An entropy bound for a polygonal well

(a) A particle in the plane has H = −∇² + N² (ħ²/2m = 1), where N = max[|2y − 3x|, |−2x|, |−y|]. Enclose its lowest energy E₀.
(b) As in (a), with N = max[|y − 6x|, |3x − 2y|].

Bounds are rounded outwards (lower ones down, upper ones up). Percentage gaps come from the rounded numbers as printed.

(a) Cut the polygon N ≤ 1 into triangles from the origin, which come in opposite pairs. Half of the polygon's sides are
  2y − 3x = 1 from (1/3, 1) to (−1/2, −1/4): area 5/24, |∇N|² = 13
  −2x = 1 from (−1/2, −1/4) to (−1/2, −1): area 3/16, |∇N|² = 4
  −y = 1 from (−1/2, −1) to (−1/3, −1): area 1/12, |∇N|² = 1
So its area is A = 2(5/24 + 3/16 + 1/12) = 23/24, and |∇N|² has the mean μ = 2(65/24 + 3/4 + 1/12)/(23/24) = 170/23.

The logarithmic Sobolev inequality and Gibbs's principle give βE₀ ≥ 2 + ln(πβ/Z) for every β > 0, where Z = ∫exp(−βN²) = A/β. The best β makes the right side 2. The logarithmic Sobolev bound is E₀ ≥ 2√(π/A) = 2√(24π/23) = 4√138·√π/23 > 3.62.

A maximum exceeds an average, so N² ≥ (4/5)(2y − 3x)² + (1/5)(−2x)² = 8x² − 48xy/5 + 16y²/5. With that oscillator's matrix M, E₀ ≥ √(tr M + 2√det M) = √(56/5 + 2√(64/25)) = 6√10/5 > 3.79, which is better.

The state exp(−aN²/2) has the energy μa + 1/a. The best width of the trial state gives E₀ ≤ 2√μ = 2√(170/23) = 2√3910/23 < 5.44.

So 3.79 ≤ E₀ ≤ 5.44, a gap of 30% of the upper bound. A grid gives about 4.46 (uncertified).

(b) Half of the polygon's sides are
  y − 6x = 1 from (−1/9, 1/3) to (−1/3, −1): area 1/9, |∇N|² = 37
  3x − 2y = 1 from (−1/3, −1) to (1/9, −1/3): area 1/9, |∇N|² = 13
So its area is A = 2(1/9 + 1/9) = 4/9, and |∇N|² has the mean μ = 2(37/9 + 13/9)/(4/9) = 25.

The logarithmic Sobolev bound is E₀ ≥ 2√(π/A) = 2√(9π/4) = 3√π > 5.3.

A maximum exceeds an average, so N² ≥ (9/10)(y − 6x)² + (1/10)(3x − 2y)² = 333x²/10 − 12xy + 13y²/10. With that oscillator's matrix M, E₀ ≥ √(tr M + 2√det M) = √(173/5 + 2√(729/100)) = 2√10 > 6.3, which is better.

The best width of the trial state gives E₀ ≤ 2√μ = 2√25 = 10.

So 6.3 ≤ E₀ ≤ 10.0, a gap of 37% of the upper bound. A grid gives about 7.23 (uncertified).